Which excitation classes a density-matrix bound needs: acrylamide (C₃H₅NO) with C2–C3 at 1.8 Å, (10e, 9o)

The model geometry is planar Cs, with these bond lengths in Å: C1–C2 1.32; C2–C3 1.49; C3–N 1.36; C3–O 1.21; C1–H1 1.08; C1–H2 1.08; C2–H3 1.08; N–H4 1.01; N–H5 1.00. Angles: C3–C2–C1 121°, N–C3–C2 114°, O–C3–C2 124°, H3–C2–C1 122°, H1–C1–C2 120°, H2–C1–C2 123°, H4–N–C3 119°, H5–N–C3 123°. Dihedrals: N–C3–C2–C1 180°, C3–C2–C1–H1 0°, H4–N–C3–C2 180°. From there C2–C3 is set to 1.8 Å, the pieces moving rigidly. H is the Coulomb Hamiltonian of 10 electrons in the 9 natural orbitals of a ¹A′ CASSCF/6-31G solution, with 14 inner orbitals (14 a′) kept full. This finite model is defined by its integrals in double precision, and its lower bounds say nothing about the continuum.

Orbitals (Cs labels; main atomic weights):
1 (a″): π(C3–N); N 2p 81%, C3 2p 18%
2 (a′): σ(C3–N); N 2p 46%, C3 2p 23%
3 (a′): σ(C2–C3); C2 2p 38%, C3 2p 34%
4 (a″): π(C3–O); O 2p 68%, C3 2p 23%
5 (a″): π(C1–C2); C2 2p 50%, C1 2p 48%
6 (a″): π*(C1–C2); C1 2p 48%, C2 2p 40%
7 (a″): π*(C–C, C–N, C–O); C3 2p 52%, O 2p 24%
8 (a′): σ*(C2–C3); C2 2p 33%, C3 2p 23%, C3 2s 22%
9 (a′): σ*(C3–N); C3 2p 41%, N 2p 25%, N 2s 14%

The determinant Φ with occupations |222220000⟩ lies at −245.6758 hartree. E is H's lowest singlet eigenvalue, in millihartree (mEh) from there, and −E will be called the correlation energy. If operators are sorted by whether each index is filled or empty in Φ, which classes tighten the lower bound?

Energy bounds are rounded outwards (lower ones down, upper ones up). The gaps and percentages that follow come from the printed numbers.

⟨H⟩ is linear in the one- and two-electron density matrices (the moments), so its minimum under conditions that every state obeys is a lower bound, here certified in interval arithmetic. The minimizing moments are called the optimum. With annihilators a, occupations n = a†a and their total N, ⟨B†B⟩ ≥ 0 for any linear combination B of monomials aa (D), a†a† (Q) or a†a (G). For aaa (T1) or a†aa (T2), the three-electron terms cancel in ⟨B†B + BB†⟩ ≥ 0. The moments are spin-invariant, and obey the sum rules ⟨X(N − 10)⟩ = ⟨XS_z⟩ = 0 for X = 1 or a†a.

Full CI (2,676 ¹A′ functions) gives a state Ψ with the leading weights |222220000⟩ 0.892, |222202000⟩ 0.035, |222020200⟩ 0.017, |220220020⟩ 0.016, |222021100⟩ 0.0071, |222201100⟩ 0.0054 and occupations 1.989, 1.982, 1.954, 1.943, 1.907, 0.096, 0.066, 0.045, 0.018. Ψ proves E ≤ −119.986 and is numerically exact, so a lower bound's gap to that is its own slack. DQG gives E ≥ −132.50 in 0.5 s, a gap of 12.514 mEh, or 10% of the correlation energy.

Write o for an annihilator on the filled orbitals 1, 2, 3, 4 and 5, and v for one on the empty 6, 7, 8 and 9. The column Φ has ⟨B†B⟩, or ⟨B†B + BB†⟩, in Φ for a monomial B on distinct spin orbitals. Moments are uncertified. Barring one class of monomials from the B of DQG gives:
class | monomials | Φ | E ≥ without it | factor on the gap
oo (D) | C(10,2) = 45 | 1 | −136.00 | ×1.28
ov (D) | 10×8 = 80 | 0 | −133.65 | ×1.09
vv (D) | C(8,2) = 28 | 0 | −136.09 | ×1.29
o†o† (Q) | C(10,2) = 45 | 0 | −141.5 | ×1.72
o†v† (Q) | 10×8 = 80 | 0 | −138.10 | ×1.45
v†v† (Q) | C(8,2) = 28 | 1 | −139.78 | ×1.58
o†o (G) | 10×10 = 100 | 0 | −428 | ×24.6
o†v (G) | 10×8 = 80 | 0 | −429 | ×24.7
v†o (G) | 8×10 = 80 | 1 | −352 | ×18.5
v†v (G) | 8×8 = 64 | 0 | −544 | ×33.9

Without vv, the optimum violates D, for example on orbitals 5 [π(C1–C2)], 6 [π*(C1–C2)] and 8 [σ*(C2–C3)]. Take B₁ = a₅↓a₅↑, B₂ = a₆↓a₆↑ and B₃ = a₈↓a₈↑.
rounded mean of | Ψ | optimum
B₁†B₁ = n₅↑n₅↓ | 0.950 | 0.949
B₂†B₂ = n₆↑n₆↓ | 0.039 | 0.042
B₃†B₃ = n₈↑n₈↓ | 0.018 | 0.023
B₁†B₂ = a†₅↑a†₅↓a₆↓a₆↑ | −0.187 | −0.197
B₁†B₃ = a†₅↑a†₅↓a₈↓a₈↑ | −0.007 | −0.025
B₂†B₃ = a†₆↑a†₆↓a₈↓a₈↑ | 0.003 | −0.019
For B = B₁ + 4B₂ + 3B₃, the last column gives ⟨B†B⟩ = 0.949 + 16×0.042 + 9×0.023 − 8×0.197 − 6×0.025 − 24×0.019 = −0.354, against 0.270 in Ψ.

Without o†o†, the optimum violates Q, for example on orbitals 3 [σ(C2–C3)], 5 [π(C1–C2)] and 6 [π*(C1–C2)]. Take B₁ = a†₆↑a†₆↓, B₂ = a†₅↑a†₅↓ and B₃ = a†₃↑a†₃↓.
rounded mean of | Ψ | optimum
B₁†B₁ = (1−n₆↑)(1−n₆↓) = 1 − n₆↑ − n₆↓ + n₆↑n₆↓ | 0.942 | 0.934
B₂†B₂ = (1−n₅↑)(1−n₅↓) = 1 − n₅↑ − n₅↓ + n₅↑n₅↓ | 0.043 | 0.046
B₃†B₃ = (1−n₃↑)(1−n₃↓) = 1 − n₃↑ − n₃↓ + n₃↑n₃↓ | 0.018 | 0.022
B₁†B₂ = a₆↓a₆↑a†₅↑a†₅↓ = a†₅↑a†₅↓a₆↓a₆↑ | −0.187 | −0.197
B₁†B₃ = a₆↓a₆↑a†₃↑a†₃↓ = a†₃↑a†₃↓a₆↓a₆↑ | −0.012 | −0.073
B₂†B₃ = a₅↓a₅↑a†₃↑a†₃↓ = a†₃↑a†₃↓a₅↓a₅↑ | 0.003 | −0.009
For B = B₁ + 3B₂ + 2B₃, the last column gives ⟨B†B⟩ = 0.934 + 9×0.046 + 4×0.022 − 6×0.197 − 4×0.073 − 12×0.009 = −0.146, against 0.267 in Ψ.

Without v†v, the optimum violates G, for example on orbitals 2 [σ(C3–N)], 8 [σ*(C2–C3)] and 9 [σ*(C3–N)]. Take B₁ = a†₉↑a₈↓ and B₂ = a†₂↑a₈↓.
rounded mean of | Ψ | optimum
B₁†B₁ = n₈↓(1−n₉↑) = n₈↓ − n₈↓n₉↑ | 0.022 | 0.155
B₂†B₂ = (1−n₂↑)n₈↓ = n₈↓ − n₂↑n₈↓ | 0.001 | 0.027
B₁†B₂ = −n₈↓a†₂↑a₉↑ | 0.000 | 0.227
In the last column the cross term's size exceeds the Cauchy–Schwarz limit √(0.155×0.027) = 0.065. For B = B₁ − B₂, ⟨B†B⟩ = 0.155 + 0.027 − 2×0.227 = −0.272, against 0.023 in Ψ.

Now add one three-index class to DQG. An eigenvalue is the least value of a condition's mean square over B with coefficients of norm 1, here at the DQG optimum (– if above −10⁻⁵).
class | monomials | Φ | eigenvalue | E ≥ | gap closed
ooo (T1) | C(10,3) = 120 | 1 | – | −132.50 | 0%
oov (T1) | C(10,2)×8 = 360 | 0 | −0.0057 | −129.77 | 22%
ovv (T1) | 10×C(8,2) = 280 | 0 | −0.0072 | −130.47 | 16%
vvv (T1) | C(8,3) = 56 | 1 | – | −132.50 | 0%
o†oo (T2) | 10×C(10,2) = 450 | 0 | −0.0023 | −132.44 | 0.5%
o†ov (T2) | 10×10×8 = 800 | 0 | −0.0082 | −129.14 | 27%
o†vv (T2) | 10×C(8,2) = 280 | 1 | – | −132.50 | 0%
v†oo (T2) | 8×C(10,2) = 360 | 1 | – | −132.50 | 0%
v†ov (T2) | 8×10×8 = 640 | 0 | −0.0068 | −130.23 | 18%
v†vv (T2) | 8×C(8,2) = 224 | 0 | −0.0010 | −132.48 | 0.2%

Within o†ov, the DQG optimum violates T2, for example on orbitals 3 [σ(C2–C3)], 5 [π(C1–C2)], 6 [π*(C1–C2)] and 8 [σ*(C2–C3)]. Take B₁ = a†₅↓a₆↑a₃↑ and B₂ = a†₃↓a₈↑a₃↑ (braces are anticommutators).
rounded mean of | Ψ | DQG
{B₁†, B₁} = n₃↑(1−n₅↓)n₆↑ + (1−n₃↑)n₅↓(1−n₆↑) = n₅↓ − n₃↑n₅↓ + n₃↑n₆↑ − n₅↓n₆↑ | 0.0591 | 0.0564
{B₂†, B₂} = n₃↑(1−n₃↓)n₈↑ + (1−n₃↑)n₃↓(1−n₈↑) | 0.0034 | 0.0006
{B₁†, B₂} = −[n₃↑ + (1−n₃↑)]a†₃↓a†₆↑a₈↑a₅↓ = −a†₃↓a†₆↑a₈↑a₅↓ | 0.0092 | 0.0147
In the last column the cross term's size exceeds the Cauchy–Schwarz limit √(0.0564×0.0006) = 0.0058. For B = B₁ − 3B₂, ⟨B†B + BB†⟩ = 0.0564 + 9×0.0006 − 6×0.0147 = −0.0264, against 0.0345 in Ψ. Alone, this 2×2 block gives E ≥ −132.14, closing 2.9% of the gap.

Two classes in the same B also bring their cross terms. The best six of the 21 pairs within T1 or T2:
pair | their separate shares | E ≥ | gap closed
o†oo with v†ov | 0.5% and 18% | −126.42 | 49%
o†ov with v†vv | 27% and 0.2% | −126.51 | 48%
o†ov with v†ov | 27% and 18% | −127.03 | 44%
oov with ovv | 22% and 16% | −127.18 | 43%
o†ov with v†oo | 27% and 0% | −127.43 | 41%
ooo with ovv | 0% and 16% | −128.02 | 36%

Across o†oo and v†ov, the DQG optimum violates T2, for example on orbitals 3 [σ(C2–C3)], 5 [π(C1–C2)], 6 [π*(C1–C2)] and 7 [π*(C–C, C–N, C–O)]. Take B₁ = a†₇↓a₇↑a₅↑, B₂ = a†₇↓a₆↑a₅↑ and B₃ = a†₃↓a₅↑a₃↑.
rounded mean of | Ψ | DQG
{B₁†, B₁} = n₅↑n₇↑(1−n₇↓) + (1−n₅↑)(1−n₇↑)n₇↓ = n₇↓ + n₅↑n₇↑ − n₅↑n₇↓ − n₇↑n₇↓ | 0.0108 | 0.0068
{B₂†, B₂} = n₅↑n₆↑(1−n₇↓) + (1−n₅↑)(1−n₆↑)n₇↓ | 0.0035 | 0.0033
{B₃†, B₃} = n₃↑(1−n₃↓)n₅↑ + (1−n₃↑)n₃↓(1−n₅↑) | 0.0027 | 0.0016
{B₁†, B₂} = [n₅↑(1−n₇↓) − (1−n₅↑)n₇↓]a†₇↑a₆↑ = (n₅↑ − n₇↓)a†₇↑a₆↑ | −0.0039 | −0.0053
{B₁†, B₃} = −[n₅↑ + (1−n₅↑)]a†₃↓a†₇↑a₇↓a₃↑ = −a†₃↓a†₇↑a₇↓a₃↑ | −0.0004 | −0.0025
{B₂†, B₃} = −[n₅↑ + (1−n₅↑)]a†₃↓a†₆↑a₇↓a₃↑ = −a†₃↓a†₆↑a₇↓a₃↑ | −0.0004 | −0.0016
For B = B₁ + B₂ + B₃, the last column gives ⟨B†B + BB†⟩ = 0.0068 + 0.0033 + 0.0016 − 2×0.0053 − 2×0.0025 − 2×0.0016 = −0.0071, against 0.0076 in Ψ. Alone, this 3×3 block gives E ≥ −132.44, closing 0.5% of the gap.

Across o†ov and v†vv, the DQG optimum violates T2, for example on orbitals 3 [σ(C2–C3)], 5 [π(C1–C2)], 6 [π*(C1–C2)] and 8 [σ*(C2–C3)]. Take B₁ = a†₆↓a₈↓a₈↑ and B₂ = a†₅↑a₈↑a₃↑.
rounded mean of | Ψ | DQG
{B₁†, B₁} = (1−n₆↓)n₈↑n₈↓ + n₆↓(1−n₈↑)(1−n₈↓) = n₆↓ − n₆↓n₈↑ − n₆↓n₈↓ + n₈↑n₈↓ | 0.0624 | 0.0652
{B₂†, B₂} = n₃↑(1−n₅↑)n₈↑ + (1−n₃↑)n₅↑(1−n₈↑) | 0.0036 | 0.0005
{B₁†, B₂} = −[n₈↑ + (1−n₈↑)]a†₅↑a†₈↓a₆↓a₃↑ = −a†₅↑a†₈↓a₆↓a₃↑ | 0.0092 | 0.0147
In the last column the cross term's size exceeds the Cauchy–Schwarz limit √(0.0652×0.0005) = 0.0057. For B = B₁ − 3B₂, ⟨B†B + BB†⟩ = 0.0652 + 9×0.0005 − 6×0.0147 = −0.0185, against 0.0396 in Ψ. Alone, this 2×2 block gives E ≥ −132.41, closing 0.7% of the gap.

From the best pair, classes are added according to the eigenvalue that they expose at the last optimum.
added | eigenvalue | spin-adapted operators | E ≥ | gap over −E | DQG gap closed | seconds
o†oo, v†ov | −0.0099 | 415 | −126.42 | 5.4% | 49% | 1.3
o†vv | −0.0087 | 525 | −124.22 | 3.5% | 66% | 1.7
o†ov | −0.0040 | 825 | −122.19 | 1.8% | 82% | 5.5
v†oo | −0.00069 | 965 | −121.720 | 1.4% | 86% | 7.7
v†vv | −0.00059 | 1053 | −120.391 | 0.34% | 97% | 10
ooo, oov, ovv, vvv | not calculated | 1377 | −120.391 | 0.34% | 97% | 11

With 30% of the operators, o†oo and v†ov bring 50% of what all of T1 and T2 bring.